Sturmian bounds for H₉⁸⁺ as a piece of the honeycomb lattice

Nuclei 1–9, each of charge 1, are fixed in the xy plane at (0,0), (0,4), (2,0), (2,2), (2,4), (3,1), (3,3), (5,1) and (5,3), with x in units of 0.3 and y in units of 0.3√3. An electron in ℝ³, at distances r₁, …, r₉ from them, has H = −½Δ − 1/r₁ − … − 1/r₉ in atomic units. We enclose its ground energy E.

Bounds are rounded outwards (lower ones down, upper ones up), and the ratios Mv/v up for E's lower bound and down for its upper one. Gaps and percentages of −E come from the printed bounds.

The point group C₂v makes the sites within {1,2}, {3,5}, {6,7} and {8,9} equivalent. The table gives the distances Rᵢⱼ, the potential of the other charges Zⱼ, and ⟨H⟩ (rounded up) in each nucleus's own 1s orbital. Distances, overlaps and matrices are shown rounded, but used unrounded.
site | to 1,2 | to 3,5 | to 4 | to 6,7 | to 8,9 | Σ Zⱼ/Rᵢⱼ | 1s energy
1 | 2.08 | 0.6, 2.16 | 1.2 | 1.04, 1.8 | 1.59, 2.16 | 6.05 | −5.16
3 | 0.6, 2.16 | 2.08 | 1.04 | 0.6, 1.59 | 1.04, 1.8 | 7.39 | −5.63
4 | 1.2 (×2) | 1.04 (×2) | – | 0.6 (×2) | 1.04 (×2) | 8.85 | −6.42
6 | 1.04, 1.8 | 0.6, 1.59 | 0.6 | 1.04 | 0.6, 1.2 | 8.94 | −6.26
8 | 1.59, 2.16 | 1.04, 1.8 | 1.04 | 0.6, 1.2 | 1.04 | 7.03 | −5.69
Site 4 gives E ≤ −6.42, and merging all 9 units of charge gives E ≥ −40.5.

In the inner product of −½Δ + k²/2, k/rᵢ = Σₙ Pᵢₙ/n, where Pᵢₙ projects on the n² Sturmians of shell n about site i (hydrogen orbitals, all with exponent k). So H ≥ −k²/2 exactly when K = Σ ZᵢPᵢₙ/n is at most k (Birman–Schwinger). Past shell N, replacing 1/n by 1/(N+1) raises K and gives a lower bound on E, while replacing it by 0 gives an upper bound. As Σₙ Pᵢₙ = 1, either leaves a finite matrix.

For N = 1, K ≤ 4.5 + ½Σ ZᵢPᵢ₁, and that sum's nonzero eigenvalues are those of Mᵢⱼ = S(Rᵢⱼ)Zⱼ, with the overlap S(R) = (1+kR)e^(−kR). For a positive v, the top one lies between the least and greatest (Mv)ᵢ/vᵢ (Collatz–Wielandt). At k = 5.3, S(0.6) = 0.174, S(1.04) = 0.026, S(1.2) = 0.013, S(1.59) = 0.0021, S(1.8) = 0.00076 and the rest are under 0.0005. Here are M, with its columns summed over equivalent sites, and a v:
M | 1,2 | 3,5 | 4 | 6,7 | 8,9 | v | Mv/v
1 | 1.000 | 0.174 | 0.013 | 0.027 | 0.002 | 1 | 1.217
3 | 0.174 | 1.000 | 0.026 | 0.176 | 0.027 | 1 | 1.404
4 | 0.025 | 0.053 | 1 | 0.348 | 0.053 | 1 | 1.479
6 | 0.027 | 0.176 | 0.174 | 1.026 | 0.187 | 1 | 1.590
8 | 0.002 | 0.027 | 0.026 | 0.187 | 1.026 | 1 | 1.269
So K ≤ 4.5 + 1.590/2 ≤ 5.3, and E ≥ −14.045.
For the upper bound, K ≥ Σ ZᵢPᵢ₁. At k = 2.7, S(0.6) = 0.518, S(1.04) = 0.230, S(1.2) = 0.166, S(1.59) = 0.073, S(1.8) = 0.045, S(2.08) = 0.024 and S(2.16) = 0.020. Here are M, with its columns summed over equivalent sites, and a v:
M | 1,2 | 3,5 | 4 | 6,7 | 8,9 | v | Mv/v
1 | 1.024 | 0.538 | 0.166 | 0.275 | 0.093 | 2 | 2.853
3 | 0.538 | 1.024 | 0.230 | 0.591 | 0.275 | 3 | 2.753
4 | 0.332 | 0.460 | 1 | 1.037 | 0.460 | 4 | 2.893
6 | 0.275 | 0.591 | 0.518 | 1.230 | 0.685 | 4 | 2.843
8 | 0.093 | 0.275 | 0.230 | 0.685 | 1.230 | 3 | 2.786
So K reaches 2.753 ≥ 2.7, and E ≤ −3.645.

More shells, with k tuned, give these bounds in interval arithmetic. Only functions invariant under C₂v are needed, as the ground state is positive.
N | functions | tail 9/(N+1) | lower | upper | gap/(−E) | time
1 | 5 | 9/2 | −13.7 | −3.8 | 115% | 20 ms
2 | 19 | 3 | −9.64 | −5.96 | 43% | 10 ms
3 | 47 | 9/4 | −8.86 | −7.45 | 16% | 20 ms
4 | 93 | 9/5 | −8.69 | −8.23 | 5.3% | 20 ms
6 | 258 | 9/7 | −8.634 | −8.573 | 0.71% | 60 ms
8 | 550 | 1 | −8.626 | −8.605 | 0.24% | 0.2 s
12 | 1659 | 9/13 | −8.6211 | −8.6158 | 0.062% | 4.0 s
From N = 8 to 12 the gap falls like N^−3.4. The upper bound passes site 4's −6.42 by N = 3. An uncertified Ritz calculation in 423 Gaussians gives −8.6188.

A cut only misprices the weight beyond it. Here, uncertified, are the N = 12 trial state's weights ⟨Pᵢₙ⟩ in percent, the Gaussians' ⟨1/rᵢ⟩ = −∂E/∂Zᵢ, and the same derivative of the N = 2 lower bound.
site | n=1 | 2 | 3 | 4 | 5 | 6 | n>6 | ⟨1/rᵢ⟩ | at N=2
1 | 2.4 | 11.5 | 27.0 | 31.3 | 17.9 | 5.7 | 4.2 | 0.782 | 1.19
3 | 8.6 | 23.4 | 31.5 | 22.1 | 9.2 | 2.8 | 2.4 | 1.01 | 1.42
4 | 41.8 | 42.3 | 13.9 | 1.0 | 0.6 | 0.1 | 0.3 | 1.77 | 2.00
6 | 33.0 | 37.5 | 20.4 | 6.6 | 1.4 | 0.5 | 0.6 | 1.58 | 1.96
8 | 11.4 | 32.0 | 35.6 | 15.2 | 3.5 | 1.2 | 1.1 | 1.15 | 1.45
So ⟨−½Δ⟩ ≈ −8.619 + 2×0.782 + 2×1.01 + 1.77 + 2×1.58 + 2×1.15 ≈ 2.2. Cutting only some sites from 8 shells to 2 drops the lower bound from −8.626 to −9.020 for {1,2} (4.6% of −E), −8.853 for {3,5} (2.6%), −8.755 for {8,9} (1.5%), −8.682 for {6,7} (0.65%) and −8.634 for {4} (0.093%).

Changing the charge of {1,2}, at N = 8:
charge | E
0.25 | [−7.483, −7.468]
0.5 | [−7.857, −7.841]
0.75 | [−8.238, −8.220]
1 | [−8.626, −8.605]
1.25 | [−9.022, −8.999]
1.5 | [−9.428, −9.402]
E is concave in it, with slope −2⟨1/r₁⟩. So the chords from 1 to 0.25 and 1.5 prove 0.74 ≤ ⟨1/r₁⟩ ≤ 0.823.